Glauber dynamics of the Ising ferromagnet in a field on the stack of kagome layers

Every site of the stack of kagome layers (each site has 4 in-plane bonds and 2 interlayer bonds) has a spin + or −. A configuration's weight has a factor 5/4 per in-plane bond with equal spins, 3/2 per interlayer bond with equal spins and 5 per +. At rate 1 each site is redrawn given the rest. Bound the generator's least nonzero decay rate Δ, for all large periodic systems whose sides are multiples of 6 cells.

All bounds and ranges are rounded outwards (lower limits down, upper ones up). The percentage width comes from the printed bounds.

Dobrushin's bound. A one-site difference between two coupled copies heals at rate 1. It spreads to a neighbour no faster than its influence, the total variation by which it changes that neighbour's law. So Δ ≥ 1 − Σ influence. Throughout, outside neighbours are treated as independent, even if shared or adjacent, which only adds cases. A site's law, as one neighbour (the partner) changes, with one row for each value of its odds:
other neighbours | odds +:− without the partner | P(+) if the partner is +, − | influence (decimals rounded up)
in-plane bond (largest only):
in-plane +++, interlayer −− | 625:144 | 3125/3701, 125/161 | 0.0680
in-plane ++−, interlayer +− | 25:4 | 125/141, 5/6 | 5/94
in-plane ++−, interlayer −− | 25:9 | 125/161, 20/29 | 405/4669
in-plane +−−, interlayer +− | 4:1 | 5/6, 16/21 | 1/14
in-plane +−−, interlayer −− | 16:9 | 20/29, 64/109 | 324/3161
in-plane −−−, interlayer ++ | 144:25 | 36/41, 576/701 | 0.0564
in-plane −−−, interlayer +− | 64:25 | 16/21, 256/381 | 80/889
in-plane −−−, interlayer −− | 256:225 | 64/109, 1024/2149 | 0.1107
interlayer bond (largest only):
in-plane ++++, interlayer − | 3125:384 | 3125/3381, 3125/3701 | 0.0800
in-plane +++−, interlayer − | 125:24 | 125/141, 125/161 | 0.1102
in-plane ++−−, interlayer + | 15:2 | 45/49, 5/6 | 25/294
in-plane ++−−, interlayer − | 10:3 | 5/6, 20/29 | 25/174
in-plane +−−−, interlayer + | 24:5 | 36/41, 16/21 | 100/861
in-plane +−−−, interlayer − | 32:15 | 16/21, 64/109 | 400/2289
in-plane −−−−, interlayer + | 384:125 | 576/701, 256/381 | 0.1498
in-plane −−−−, interlayer − | 512:375 | 256/381, 1024/2149 | 0.1955
With the largest influences rounded up, 1 − (4·0.1107 + 2·0.1955) gives Δ ≥ 0.1662.

Pairs. Minus the generator is a sum H of projectors hₓ = 1 − (conditional average over site x), which commute unless adjacent, so H² ≥ H + Σ{h,h′} over bonds. Also {h,h′} ≥ −c(h + h′), with c the two sites' maximal correlation given the rest. The largest distinct values:
bond | their odds without each other | joint weights | c²
in-plane | 256:225, 256:225 | [[65536,46080], [46080,50625]] | 0.01224
interlayer | 512:375, 512:375 | [[262144,128000], [128000,140625]] | 0.0382
So the largest c on each bond equals the largest influence, and this gains nothing on Dobrushin.

The coefficient of h may depend on the other sites, which h leaves alone. An exact check shows {h,h′} + ah + a′h′ ≥ 0 with these a, listed by the site's odds without its partner, for partner +, −:
interlayer bond: 9375:512 → 0.07, −0.03; 3125:384 → 0.14, −0.06; 375:32 → 0.1, −0.04; 384:125 → 0.25, −0.01; 512:375 → 0.69, 0.2; 125:24 → 0.18, −0.07; 15:2 → 0.15, −0.07; 24:5 → 0.17, −0.04; 32:15 → 0.36, 0.03; 10:3 → 0.25, −0.05
in-plane bond: 5625:256 → 0.05, −0.03; 625:64 → 0.06, −0.03; 625:144 → 0.12, −0.06; 225:16 → 0.06, −0.03; 256:225 → 0.61, −0.01; 25:4 → 0.08, −0.04; 25:9 → 0.18, −0.08; 144:25 → 0.08, −0.04; 64:25 → 0.2, −0.08; 9:1 → 0.06, −0.03; 16:9 → 0.31, −0.11; 4:1 → 0.12, −0.06
Over its bonds, a site's a add up, for example, to 2·0.1 − 0.03 + 3·0.06 = 0.35 amid in-plane +++−, interlayer ++; −0.04 + 0.18 − 0.03 + 3·0.08 = 0.35 amid in-plane +++−, interlayer +−; −2·0.07 − 0.06 + 3·0.18 = 0.34 amid in-plane +++−, interlayer −−; 2·0.15 − 2·0.03 + 2·0.06 = 0.36 amid in-plane ++−−, interlayer ++; −0.07 + 0.25 − 2·0.04 + 2·0.12 = 0.34 amid in-plane ++−−, interlayer +−; 2·0.17 + 0.08 − 3·0.03 = 0.33 amid in-plane +−−−, interlayer ++; −0.04 + 0.36 + 0.2 − 3·0.06 = 0.34 amid in-plane +−−−, interlayer +−. The largest possible sum is 0.36, so Δ ≥ 0.64.

Clusters. A semidefinite program shares the products in H² among the bonds and the connected sets of k sites, so that each set's Σb{h,h′} + Σah is ≥ 0 for every boundary. Then Δ ≥ 1 − Σa, summed over the sets that contain a site.
k | shapes | boundary cases | Δ ≥ (each a constant) | Δ ≥ (each a depends on the neighbours) | unknowns in the latter | seconds
2 | 2 | 133 | 0.1665 | 0.681 | 44 | 0.07
3 | 4 | 2235 | 0.220 | 0.743 | 241 | 7
Without the positive products of non-neighbours, k = 3 gives 0.702.

Upper bound. Δ ≤ ⟨H²⟩/⟨H⟩ for any test function. Take Σεₓuₓ, with u = 1, −1 on +, − and ε of one sign. With dₓ = hₓuₓ, the ratio is 1 + 2Σ_bonds Re(ε*ε′)⟨dd′⟩/Σ_sites |ε|²⟨d²⟩. Each average lies between its extremes over all boundary conditions of a surrounding patch:
patch | ⟨d²⟩ | ⟨dd′⟩ in-plane | ⟨dd′⟩ interlayer | Δ ≤
12 sites (0.03 s) | 0.158 to 0.278 | −0.0138 to −0.0033 | −0.023 to −0.0071 | 0.902
14 sites (0.05 s) | 0.158 to 0.236 | −0.0107 to −0.0034 | −0.0191 to −0.0071 | 0.883
20 sites (1 s) | 0.159 to 0.205 | −0.00642 to −0.00344 | −0.0115 to −0.0072 | 0.863
Per cell, the last is 1 + (−12·0.00344 − 6·0.0072)/(3·0.205). So 0.743 ≤ Δ ≤ 0.863, a width of 14% of the upper bound.